The low levels of an electron and 13 charges in a centred icosahedron

Nucleus 1 (charge 6) is at the origin; nuclei 2–13 (charge 0.25) are 3 from the origin along the cyclic shifts of (0,±2,±(√5+1)). They are held fixed. An electron in ℝ³, at distances r₁, …, r₁₃ from them, has H = −½Δ − 6/r₁ − 0.25/r₂ − … − 0.25/r₁₃ in atomic units. Which levels lie below −2.42, and in what order?

Bounds are rounded outwards (lower ones down, upper ones up). Gaps come from the printed bounds.

The point group Ih makes the sites within {2–13} equivalent. Its 10 symmetry sectors are named here by a function that belongs to each, about the centroid, (s) being the invariant one; (x,y,z) and (P₃ about a fivefold axis) are 3-fold, and (xy) is 5-fold. The second level of (s) is called 2(s). One s orbital on each of the 13 sites spans 2×(s), (x,y,z), (xy) and (P₃ about a fivefold axis).

Charge 6 alone has shells at −18, −9/2 and −2, and the others add −1.00 at its site. First-order perturbation theory within each shell is uncertified, and its states, described in brackets, needn't resemble the true ones. Matched to each sector's levels by rank, it puts 1(s) (1s) near −19.00, 1(x,y,z) (2p) near −5.500, 2(s) (2s) near −5.500, 1(xy) (3d) near −2.995, 2(x,y,z) (3p) near −2.986 and 3(s) (3s) near −2.980.

By Birman–Schwinger, the levels below −(2.2)²/2 are as many as the eigenvalues above 2.2 of Σ ZᵢPᵢₙ/n, where Zᵢ is site i's charge and Pᵢₙ projects on its shell n of Sturmians (hydrogen orbitals with exponent 2.2) in the inner product of −½Δ + 2.42. Past shell N, replacing 1/n by 0 can only lower that count, and by 1/(N+1) only raise it. The larger count is finite once 9/(N+1) < 2.2, from N = 4 on. Interval arithmetic gives these numbers of levels in each sector, and of states in all:
N | (s) | (x,y,z) | (xy) | others | states | time
2 | ≥2 | ≥1 | ≥0 | ≥0 | ≥5 | 9 ms
3 | ≥2 | ≥1 | ≥0 | ≥0 | ≥5 | 9 ms
4 | 3 | 2 | 0–1 | 0 | 9–14 | 30 ms
6 | 3 | 2 | 1 | 0 | 14 | 40 ms
So exactly 14 states, not counting spin, lie below −2.42.

Moving the exponent from 2.2 until a count changes encloses each level E.
level | N=4 (60 ms) | N=8 (90 ms) | N=16 (1.2 s) | functions | last gap/(−E)
1(s) | [−21.8, −17.9] | [−20.1, −18.0] | [−19.25, −18.65] | 260 | 3%
2(s) | [−6.50, −4.69] | [−5.84, −5.32] | [−5.61, −5.39] | 260 | 4%
3(s) | [−3.54, −2.43] | [−3.15, −2.91] | [−3.05, −2.93] | 260 | 4%
1(x,y,z) | [−6.49, −4.57] | [−5.69, −5.13] | [−5.521, −5.452] | 580 | 1%
2(x,y,z) | [−3.51, −2.44] | [−3.12, −2.80] | [−3.008, −2.954] | 580 | 2%
1(xy) | [−3.44, −2.33] | [−3.04, −2.88] | [−2.9978, −2.9904] | 894 | 0.2%
Of 11 pairs of levels in different sectors, these columns order 7, 7 and 7. N = 16 proves 1(s) < (2(s), 1(x,y,z), overlapping) < (3(s), 2(x,y,z), 1(xy), not fully ordered).

The counts are also what Lehmann's method needs. If (H−λ)(H+2.42) is negative on the span of m independent trial functions of a sector, the top m of its counted levels lie above λ. With Ritz's upper bounds, even-tempered s, p, d and f Gaussians of that symmetry give
1(s) in [−19.00054, −18.99997], 2(s) in [−5.50047, −5.49997] and 3(s) in [−2.9857, −2.9845] (96 functions, 37 s);
1(x,y,z) in [−5.50026, −5.49996] and 2(x,y,z) in [−2.99030, −2.98951] (105 functions, 469 s);
1(xy) in [−2.99670, −2.99615] (116 functions, 586 s).
Taking the better of each pair of bounds, 1(s) < (2(s), 1(x,y,z), overlapping) < 1(xy) < 2(x,y,z) < 3(s).

Among the pairs of levels in different sectors that the first-order estimate orders, these bounds confirm 10 and reverse none.

With all lengths times 0.5, N = 16 gives 1(s) in [−20.09, −19.86], 2(s) in [−6.517, −6.422], 1(x,y,z) in [−6.491, −6.479], 1(xy) in [−3.76421, −3.76328], 2(x,y,z) in [−3.568, −3.552] and 3(s) in [−3.505, −3.424]. These enclosures don't show that any pair changes order.